Nucleation of superconductivity at a surface in a reversing magnetic field

The linearized Ginzburg–Landau operator H = −∂²/∂x² + (−i∂/∂y − A(x))² + V(x) acts in the continuum half-plane, with ∂ψ/∂x = ½ψ at x = 0. The field B = A′ is −2 for 0 < x < 0.5 and 1 for x > 0.5, and A(0) = 0. V is −0.5 for 0 < x < 0.5, and otherwise 0. Enclose E, the bottom of the spectrum.

Bounds are rounded outwards (lower ones down, upper ones up), and the least values of G and the parabolas' minima are rounded down. Gaps come from the printed numbers.

Here A = −2x and x − 1.5 in turn. For ψ = e^(iky)f(x), the potential for f is (A − k)² + V, with lowest level E(k).

From above, take f = 6 + x − x² on 0 < x < 3, and 0 elsewhere.
x | ∫f² | ∫f′² | ∫Af² | ∫A²f²
0 to 0.5 | 1141/60 | 1/6 | −9251/960 | 21701/3360
0.5 to 3 | 625/12 | 125/6 | −4375/384 | 23125/1344
The best k is ⟨A⟩ ≈ −0.2958, with energy 0.2954 + 0.3328 − 0.0875 + 0.1194 (the last from V and the boundary), so E ≤ 0.661.

At k = −0.4, for any continuous F, expanding ∫(f′ + Ff)² ≥ 0 bounds E(k) by the least of G = F′ − F² + (A + 0.4)² + V.
x | F | G | least
0 to 0.25 | −0.5 + 1.12x | 0.53 − 0.48x + 2.7456x² | 0.509
0.25 to 0.5 | −0.48 + 1.04x | 0.4696 − 0.6016x + 2.9184x² | 0.501
0.5 to 0.75 | −0.16 + 0.4x | 1.5844 − 2.072x + 0.84x² | 0.502
0.75 to 1 | −0.28 + 0.56x | 1.6916 − 1.8864x + 0.6864x² | 0.491
1 to 1.25 | −0.4 + 0.68x | 1.73 − 1.656x + 0.5376x² | 0.500
1.25 to 1.5 | −0.45 + 0.72x | 1.7275 − 1.552x + 0.4816x² | 0.483
1.5 to 1.75 | −0.51 + 0.76x | 1.7099 − 1.4248x + 0.4224x² | 0.508
1.75 to 2 | −0.51 + 0.76x | 1.7099 − 1.4248x + 0.4224x² | 0.510
2 to 2.25 | −0.43 + 0.72x | 1.7451 − 1.5808x + 0.4816x² | 0.509
2.25 to 2.5 | −0.16 + 0.6x | 1.7844 − 2.008x + 0.64x² | 0.506
above 2.5 | −1.16 + x | 0.8644 + 0.12x | 1.164
The boundary term has the right sign, as F(0) = −0.5 ≥ −0.5, so E(−0.4) ≥ 0.483, against an uncertified estimate of 0.582.

Outside −3.5 ≤ k ≤ 2.5, |A − k| ≥ 2.5 for 0 ≤ x ≤ 0.5. Any zero of A − k then has 2.5 magnetic lengths of uniform field on each side. Cut out with Neumann ends, that oscillator starts above 0.98|B|, and the potential is higher everywhere else, so E(k) ≥ 0.98. In between, E(k) − k² is a minimum of functions linear in k, so it's concave and lies above its chords. Fine step potentials bound E(k) at each node:
k | E(k) ≥ | parabola below E back to the last node (rounded) | its minimum
−3.5 | 9.401 | – | –
−0.7 | 0.670 | k² + 1.0818k + 0.9373 | 0.670 at −0.7
−0.4 | 0.581 | k² + 0.8033k + 0.7423 | 0.580 at −0.40
−0.3 | 0.581 | k² + 0.7000k + 0.7010 | 0.578 at −0.35
0 | 0.652 | k² + 0.5367k + 0.6520 | 0.579 at −0.27
0.5 | 0.871 | k² − 0.0620k + 0.6520 | 0.651 at 0.03
1.2 | 0.992 | k² − 1.5271k + 1.3846 | 0.801 at 0.76
1.8 | 0.999 | k² − 2.9883k + 3.1380 | 0.905 at 1.49
2.5 | 0.999 | k² − 4.3000k + 5.4990 | 0.876 at 2.15
The weakest stretch, −0.4 to −0.3, gives E ≥ 0.578.

Finite elements at k = −0.35 give E ≤ 0.57991. Adding nodes where the bound is weakest, with each E(k) bounded to five places:
nodes | weakest k | lower | gap/max abs(B) | seconds
2 | 0.20 | −4.3 | 2.4 | 0.4
4 | −0.50 | 0.40 | 0.090 | 0.7
7 | −0.39 | 0.5735 | 0.0032 | 1
11 | −0.36 | 0.57979 | 6.0e-5 | 2
With 11 nodes, the parabolas stay above the unrounded upper bound outside [−0.4, −0.34], so any minimizing k lies there.

At k = −0.35, ⟨x⟩ ≈ 0.94, ⟨(A − k)²⟩ ≈ 0.226 and E″ ≈ 1.4, and the regions hold 0.2848 and 0.7152 of the state (uncertified). The band dips at least 0.420 below the bulk Landau level 1.